13 repelling beads joined by 21 springs

Classical beads a to m move in three dimensions. Each of the springs ab, ac, ak, bc, bd, bm, cd, ce, ef, eg, fg, fh, fm, gh, gi, ij, ik, jk, jl, jm, kl has the energy r²/2, and each of the 78 pairs of beads adds −ln r, r being their distance. Springs can cross. Enclose the lowest energy E₀.

Bounds are rounded outwards (lower ones down, upper ones up), the best c down, and energies in other dimensions up. Gaps come from the printed bounds.

For any w > 0, −ln r ≥ m(w) − wr²/2 with m = (1 + ln w)/2, and equality at w = 1/r². Giving each pair a weight w leaves Σ m(w) plus a quadratic form in the positions, with the matrix Ω = L − L(w), where L is the springs' graph Laplacian and L(w) that of the weights. So Ω ⪰ 0 proves E₀ ≥ Σ m(w).

Equal weights. The degrees are 3, 4, 4, 2, 3, 4, 4, 2, 3, 4, 4, 2, 3, and det(λ − L) = λ(λ² − 8λ + 13)²(λ⁴ − 13λ³ + 57λ² − 94λ + 43)². Its lowest nonzero root, 0.7294, must cover the eigenvalue 13w of L(w), so w = 0.0561 (rounded down) and E₀ ≥ −73.35.

Paths. There are 21, 30, 21, 6 pairs at graph distances D = 1, 2, 3, 4. Try w = c/D². By Cauchy–Schwarz a pair's r² is at most D times the sum of r² along a shortest path, so it loads each spring there by c/D, shared equally among such paths. The loads, divided by c, are
ak ce gi: 1 + 5/2 + 5/3 + (5/3)/4 = 5.5833
bm fm jm: 1 + 5/2 + 5/3 + (7/6)/4 = 5.4583
ac eg ik: 1 + (5/2)/2 + 4/3 + (4/3)/4 = 3.9167
ab ef ij: 1 + (5/2)/2 + 2/3 + (5/6)/4 = 3.125
bd cd fh gh jl kl: 1 + (3/2)/2 + 2/3 + (3/2)/4 = 2.7917
bc fg jk: 1 + 2/2 + 1/3 = 2.3333
Loads up to 1 keep Ω ⪰ 0, so c ≈ 0.1791. The unrounded c gives m ≈ −0.3599, −1.0530, −1.4585, −1.7462 and E₀ ≥ −80.26. Testing Ω directly allows c = 0.2862, for −61.98.

Free weights. E is convex in the Gram matrix of the beads, so its minimum in 12 dimensions is easy to find, and its unrounded distances give the best w, here rounded down.
pairs | D | r | w | m
ab ef ij | 1 | 1.405 | 0.506 | 0.15939
ac eg ik | 1 | 2.014 | 0.246 | −0.20121
ak ce gi | 1 | 2.731 | 0.134 | −0.50496
bc fg jk | 1 | 1.049 | 0.909 | 0.45229
bd fh jl | 1 | 1.633 | 0.374 | 0.00825
bm fm jm | 1 | 2.517 | 0.157 | −0.42575
cd gh kl | 1 | 1.552 | 0.415 | 0.06026
ad eh il | 2 | 2.770 | 0.13 | −0.52011
ae ai ei | 2 | 3.782 | 0.0699 | −0.83034
aj be fi | 2 | 3.355 | 0.0888 | −0.71068
al de hi | 2 | 4.160 | 0.0577 | −0.92625
am em im | 2 | 2.429 | 0.169 | −0.38893
bf bj fj | 2 | 4.295 | 0.0542 | −0.95754
bk cf gj | 2 | 3.909 | 0.0654 | −0.86362
cg ck gk | 2 | 4.398 | 0.0517 | −0.98115
cm gm km | 2 | 2.745 | 0.132 | −0.51248
dm hm lm | 2 | 4.035 | 0.0614 | −0.89517
af bi ej | 3 | 4.553 | 0.0482 | −1.01620
ag ci ek | 3 | 4.704 | 0.0451 | −1.04944
bg cj fk | 3 | 4.748 | 0.0443 | −1.05839
bh dj fl | 3 | 5.912 | 0.0286 | −1.27717
bl df hj | 3 | 5.334 | 0.0351 | −1.17478
ch dk gl | 3 | 5.458 | 0.0335 | −1.19810
cl dg hk | 3 | 5.911 | 0.0286 | −1.27717
ah di el | 4 | 6.096 | 0.0269 | −1.30781
dh dl hl | 4 | 6.886 | 0.021 | −1.43162
Ω has the diagonal 1.409, 1.635, 1.844, 0.767, 1.409, 1.635, 1.844, 0.767, 1.409, 1.635, 1.844, 0.767, 1.442, and exact elimination finds only the positive pivots 1.41, 1.46, 1.35, 0.206, 0.508, 1.41, 0.981, 0.154, 0.09, 0.219, 0.02, 0.003. So E₀ ≥ −56.487. Weights of 14 digits (0.01 s) give −56.425743, and with the best of 150 descents in 3D,
−56.425743 ≤ E₀ ≤ −56.425742.

Relative to the spring energy, which the virial theorem fixes at 39, the gap is 43% with equal weights, 61% with paths, 14% with the best c and under 0.0001% with free weights. The relaxed optimum spans 3 dimensions (numerically), with Σx² = 49.8, 49.8, 1.44 along its principal axes. The best energies found in 1D (−35.0270) and in 2D (−56.3098) obey the same bound.